Gap of an Ising-like XXZ ferromagnet on the cubic lattice with a site on every edge

Spins ½ sit on the cubic lattice with a site on every edge (each corner site has 6 neighbours; each edge site has 2 neighbours). H sums a term h over the bonds: P + (2/3)Q, where P projects on |↑↑⟩ − |↓↓⟩ and Q on the singlet. Bound the least nonzero level Δ in the limit of large tori.

All bounds are rounded outwards (lower ones down, upper ones up). The percentage width comes from the printed bounds.

In Pauli matrices, h = 5/12 − (5/12)XX′ + (1/12)YY′ + (1/12)ZZ′. The two uniform products of |↑⟩ ± |↓⟩ have zero energy, and overlap by 0 per site.

Upper bounds. Call one ground state's spin 0 and the orthogonal spin 1. Then h gives 01 the energy 5/6, with amplitude 1/6 for 01 ↔ 10. Waves of a few flips become orthogonal to both ground states on large tori. One flip spread evenly over all sites costs 3 × 1 = 3. The normalized uniform waves of one flip on corner sites and one flip on edge sites have the matrix [[5,√3/3], [√3/3,5/3]], whose lowest level gives Δ ≤ 1.5695. The best one-flip Bloch wave found gives Δ ≤ 1.5695.

Lower bounds come from H² ≥ γH. In H², products of disjoint bonds are ≥ 0, and adjacent ones obey {h,h′} ≥ −c(h + h′), with c set by the worse parity sector of three spins:
on ↑↑↑, ↓↓↑, ↓↑↓, ↑↓↓: h + h′ = [[6,−3,0,−3], [−3,5,−2,0], [0,−2,4,−2], [−3,0,−2,5]]/6, {h,h′} = [[18,−15,12,−15], [−15,12,−10,13], [12,−10,8,−10], [−15,13,−10,12]]/36, c = 1/30
Also (2/3)h ≤ h² ≤ h. So each bond is left with γ = 2/3 − 6 × 1/30, and Δ ≥ 7/15.

Knabe's argument squares the star of bonds at each site, which counts each adjacent pair once and each h² twice. The star of 6 at corner sites has gap ≥ 0.793 and the star of 2 at edge sites has gap (15 − √33)/12 ≥ 0.771. Then each bond is left with γ = 0.793 + 0.771 − 1, and Δ ≥ 0.564.
The octagons of bonds have gap ≥ 1.333. Square each instead, with weight 1/4 so that no product is overcounted, correct the count of h², and pay c for the adjacent pairs left over. Then each bond is left with γ = 1 × 1.333 − 4 × 1/30, and Δ ≥ 1.19.

A semidefinite program instead splits H² − γH, sharing out its nearby products and each P and Q among clusters so that every cluster's operator is ≥ 0:
clusters added | shapes so far | unknown weights | Δ ≥ | seconds
three connected sites | 2 | 4 | 0.666 | 0.03
a site with its neighbours and all their mutual bonds | 3 | 7 | 0.792 | 0.09
loops of 8 sites | 4 | 15 | 1.535 | 0.6
all connected sets of 4 | 6 | 27 | 1.535 | 0.6
all connected sets of 5 | 12 | 72 | 1.5607 | 0.9
Without the products of disjoint bonds, the last row would give 0.794.

So 1.5607 ≤ Δ ≤ 1.5695, a width of 0.56% of the upper bound.